Weighted clusters for the spin-1 Heisenberg model on a modulated simple cubic lattice, J = (−1, −0.3, 1, 0.5)

Spins 1 sit on an infinite simple cubic lattice with a periodic pattern of couplings. Its 3D cell has eight sites (A1 to A8), and A1(1,0,0) is A1 shifted by (1,0,0) cells. Each cell's 24 bonds form four symmetry classes:
class 1, J₁ = −1: A1–A2, A3–A4, A5–A8, A6–A7 (making dimers)
class 2, J₂ = −0.3: A1–A1(1,0,0), A2–A2(1,0,0), A3–A3(1,0,0), A4–A4(1,0,0), A5–A5(1,0,0), A6–A6(1,0,0), A7–A7(1,0,0), A8–A8(1,0,0) (making chains)
class 3, J₃ = 1: A1–A6(0,1,0), A1–A8, A2–A5(0,0,1), A2–A7, A3–A6, A3–A8(0,−1,0), A4–A5, A4–A7(0,0,−1) (making squares)
class 4, J₄ = 0.5: A1–A4, A2–A3, A5–A6(0,1,−1), A7–A8(0,−1,1) (making dimers)
H = Σ J Sᵢ·Sⱼ counts each bond once, with ħ = 1. Bound the ground-state energy per site, e.

Bounds are rounded outwards (lower ones down, upper ones up). Unless stated otherwise, gaps and percentages come from the printed numbers.

Let c₁, c₂, c₃, c₄ be the means of ⟨S·S⟩ over each class. Then e = −0.5 c₁ − 0.3 c₂ + c₃ + 0.25 c₄. Adding angular momenta shows −c₁ ≥ −1 on a bond, −c₂ ≥ −1 on a bond, 2c₃ ≥ −3 on a two-arm star (A1, A8, A6(0,1,0)) and 2c₃ + c₄ ≥ −4 on a three-arm star (A1, A4, A8, A6(0,1,0)). Multiplying by 0.5, 0.3, 0.25 and 0.25 and summing gives e ≥ −2.5500.

Any state bounds e from above. These repeat a unit along the given cell vectors, perhaps with commuting or disjoint gates on top, so that interval arithmetic can evaluate them on the infinite lattice.
optimized unit | repeated by | e ≤
24 unentangled spins | (1,0,0) (0,1,0) (0,0,3) | −1.5990
24 spins with 72 commuting gates exp(−iθSᶻSᶻ), one a bond, in local axes | (1,0,0) (0,1,0) (0,0,3) | −1.7566
three 8-site clusters | (1,0,0) (0,1,0) (0,0,3) | −1.7778
three 8-site clusters joined by six 3-site and two 2-site gates | (1,0,0) (0,1,0) (0,0,3) | −1.7820

For Anderson's cluster bound, spread one cell's total couplings, −4 for c₁, −2.4 for c₂, 8 for c₃ and 2 for c₄, over the matching terms in a cluster, to make an operator W. Averaged over its symmetry copies, ⟨W⟩ = 8e in the ground state, so e ≥ λ/8 for its lowest eigenvalue λ. The weights can be tuned, and other terms added with weights that cancel over equivalent places, since neither changes that average. These are four of 28 clusters tried with tuned weights, each the best trade-off of bound and simplicity in its size range, except III, picked as a weaker contrast:
I, a class-3 bond with five of its ten neighbours: A1, A6(0,1,0), A2, A5(0,0,1), A3(0,1,0), A1(1,0,0), A1(−1,0,0)
II, a class-3 bond with six of its ten neighbours: A1, A6(0,1,0), A2, A5(0,0,1), A3(0,1,0), A8, A1(1,0,0), A1(−1,0,0)
III, a square with four of its 16 neighbours: A1, A4, A5, A8, A1(1,0,0), A1(−1,0,0), A4(1,0,0), A4(−1,0,0)
IV, a class-3 bond with eight of its ten neighbours: A1, A6(0,1,0), A2, A5(0,0,1), A3(0,1,0), A8, A1(1,0,0), A1(−1,0,0), A6(1,1,0), A6(−1,1,0)

The table has certified lower bounds on e, with the number of free weights in brackets. The gap is from a row's best bound to the best trial state's energy, relative to that energy's magnitude, 1.7820.
cluster | sites | bonds by class | equal weights | tuned weights | added pair terms | added four-site terms | gap | seconds
I | 7 | 1+2+3+1 | −2.1349 | −2.0549 (2) | −2.0470 (6) | none free | 15% | 0.3
II | 8 | 1+2+5+1 | −2.1410 | −2.0347 (4) | −1.9913 (14) | −1.9912 (15) | 12% | 1
III | 8 | 1+4+2+3 | −2.5377 | −2.1791 (1) | −2.1781 (2) | none free | 22% | 0.5
IV | 10 | 1+4+7+1 | −2.2437 | −2.0332 (6) | −1.9744 (28) | not run | 11% | 36
On IV, tuned weights close 46% of the gap from −2.2437 and added pair terms 13%. The 7 sites of I beat the 8 of III by 0.1311.

Number the sites of II from 1 to 8. Each row's terms share its weight evenly.
for | terms | equal weight | mean in a ground state of that W | tuned weight
c₁ | 1–3 | −4 | 0.848 | −4
c₂ | 1–7, 1–8 | −2.4 | 0.929 | −2.4
c₃ | 1–2 | 1.6 | −0.739 | 3.3
c₃ | 1–6 | 1.6 | −1.229 | 0.8
c₃ | 2–5 | 1.6 | −1.290 | 1.2
c₃ | 3–4 | 1.6 | −1.031 | 2.5
c₃ | 5–6 | 1.6 | −1.460 | 0.2
c₄ | 2–4 | 2 | −1.155 | 2
Equal weights let c₃ be −1.460 on 5–6 but −0.739 on the equivalent 1–2. Tuning gives these two terms the weights 0.20 and 3.3, and both means become −1.223 in a mixture of the tuned W's lowest states. For total Sᶻ = 1, 2, 3, 4, 5, W's lowest levels are −16.2802, −16.2802, −16.2802, −15.4278, −14.2494, and no other sector goes below the least of them. With these rounded weights, interval Cholesky factorization proves W ≥ −16.2803, so e ≥ −2.0351. The table's −2.0347 comes from a separate certificate, with the weights tuned to seven decimals.

That optimum still tells apart operators that the lattice makes equivalent. Added terms equalize the sets (a), (b) and (c) in turn, each the best of up to four tried, using six of the ten further free weights.
set | added terms | mean just before its turn | weight
(a) | (S·S)² on 1–2 | 2.183 | −0.15
(a) | (S·S)² on 1–6 | 2.249 | 0.34
(a) | (S·S)² on 2–5 | 2.261 | 0.26
(a) | (S·S)² on 3–4 | 1.849 | −0.49
(a) | (S·S)² on 5–6 | 2.243 | 0.04
(b) | S·S on 2–7, 2–8 | −0.747 | 0.69
(b) | S·S on 6–7, 6–8 | −1.056 | −0.69
(c) | S·S on 1–4 | −0.303 | 0.64
(c) | S·S on 2–3 | −0.427 | −0.64
The eight earlier weights are now −4, −2.4, 3.79, 1.77, 1.6, 0.56, 0.28, 2. With this rounding, W ≥ −15.9532, so e ≥ −1.9942, a gain of 0.0409. With unrounded weights, the three steps bring 52.4%, 35.2% and 12.4% of the gain. The table's −1.9913 comes from a separate certificate, with all 14 free weights tuned to seven decimals.

The best lower bound is the table's entry for IV with added pair terms, whose certificate isn't printed. So −1.9744 ≤ e ≤ −1.7820, which is 0.1830 to 0.3754 below the unentangled state's −1.5990.
uncertified mean | optimum of cluster IV | best trial state | difference × coefficient in e
c₁ | 0.7717 | 0.7085 | 0.0316
c₂ | 0.8467 | 0.8268 | 0.0060
c₃ | −1.2756 | −1.1951 | 0.0805
c₄ | −0.2354 | 0.0615 | 0.0742
The last column adds up to 0.1923, which differs from cluster IV's gap of 0.1924 owing to rounding.

Retuning cluster II, without added terms, at other values of J₄ gives these bounds, beside its uncertified means:
J₄ | e ≥ | c₁ | c₂ | c₃ | c₄
−0.1 | −2.1462 | 0.96 | 0.89 | −1.35 | 0.94
0.1 | −2.0542 | 0.95 | 0.88 | −1.36 | 0.89
0.3 | −1.9992 | 0.85 | 0.89 | −1.32 | 0.07
0.7 | −2.1286 | 0.69 | 0.93 | −1.11 | −1.15
0.9 | −2.2452 | 0.67 | 0.92 | −1.10 | −1.19
1.3 | −2.4950 | 0.61 | 0.92 | −1.06 | −1.31
Used as a trial state at another J₄, the original ground state has energy e + (0.5 c₄)(J₄ − 0.5), which can't be below that row's bound. Since e ≤ −1.7820, J₄ = 1.3 gives c₄ ≥ (−2.4950 + 1.7820)/0.4 ≥ −1.783.